Frustrating spins 2 and 7/2 on a centred triangle

Sites 1, 2, 4 have spin s = 2; site 3 has spin s = 7/2. H = Σ J Sᵢ·Sⱼ over 6 bonds:
J = 2 on 3–4
J = 1 on 1–2, 1–3, 2–4
J = x on 1–4, 2–3
As x rises from 0, bound the first point x* at which the ground state's total spin changes.

Bounds are rounded outwards (lower ones down, upper ones up), and the intercepts and slopes of the states' lines are rounded up. Percentages come from the printed bounds.

Write H = A + xB. For x ≤ 0, Lieb–Mattis applies to the sublattices {1,4} and {2,3}, of spins 2×2 = 4 and 2 + 7/2 = 11/2, so S = 3/2. Let E be the lowest energy with S = 3/2, and F that of the other 9 sectors. Certified diagonalization (<0.1 s) gives, at x = 0:
S | multiplets | energy ≥ | slope ⟨B⟩ ≤
1/2 | 7 | −29.968 | 5.268
3/2 | 14 | −34.447 | 10.871
5/2 | 18 | −31.485 | 10.661
7/2 | 19 | −27.301 | 10.368
9/2 | 18 | −21.847 | 10.004
The 5 sectors left out have energy ≥ −15.032.

Split B into solvable pieces:
  S₁·S₄ ≥ −2×(2 + 1) = −6
  S₂·S₃ ≥ −2×(7/2 + 1) = −9
So B ≥ −6 − 9 = −15. By Weyl, F ≥ −31.485 − 15x while E's state at x = 0 gives E ≤ −34.446 + 10.871x, so x* ≥ 2.961/25.871 ≥ 0.114.

E and F are concave, so they lie above their chords and below their states' lines ⟨A⟩ + x⟨B⟩. The spin holds while one of E's lines is under F's chords, and has changed once one of F's lines is under E's chords. A coarse scan first finds the spin changed at x = 1, so start there.
x = 1: E ≥ −24.001 with line −14.1 − 9.899x, and F ≥ −25.501 (S = 1/2) with line −20.729 − 4.77x.
  −34.446 + 10.871x minus F's chord is −2.961 at 0 and 1.926 at 1, so x* ≥ 1×2.961/4.887 ≥ 0.60.
  −20.729 − 4.77x minus E's chord is 13.718 at 0 and −1.498 at 1, so x* ≤ 1×13.718/15.216 ≤ 0.91.
x = 0.8: E ≥ −25.911 with line −34.025 + 10.144x, and F ≥ −26.063 (S = 1/2) with line −29.146 + 3.855x.
  −34.025 + 10.144x minus F's chord is −2.54 at 0 and 0.1532 at 0.8, so x* ≥ 0.8×2.54/2.6932 ≥ 0.754.
  −29.146 + 3.855x minus E's chord is 5.301 at 0 and −0.151 at 0.8, so x* ≤ 0.8×5.301/5.452 ≤ 0.778.
x = 0.77: E ≥ −26.2165 with line −34.1002 + 10.2387x, and F ≥ −26.1814 (S = 1/2) with line −29.2914 + 4.0391x.
  [0, 0.77] is safe: at worst, at 0.77, −26.216 < −26.182.
  −34.1002 + 10.2387x minus F's chord is −0.035001 at 0.77 and 0.15376 at 0.8, so x* ≥ 0.77 + 0.03×0.035001/0.188761 ≥ 0.7755.
  −29.2914 + 4.0391x minus E's chord is 0.035207 at 0.77 and −0.14912 at 0.8, so x* ≤ 0.77 + 0.03×0.035207/0.184327 ≤ 0.7758.

So 0.7755 ≤ x* ≤ 0.7758. The width is 0.039% of the lower end, and Weyl's bound reached 15% of that end. To first order in x, S = 1/2 would cross at (−29.968 + 34.447)/(10.871 − 5.268) ≈ 0.799. Classical spins start to cant near 0.791. Further diagonalization finds a ground state with S = 1/2 at x = 0.778 and 1; S = 3/2 at x = 1.5, 2, 3, 5 and 10.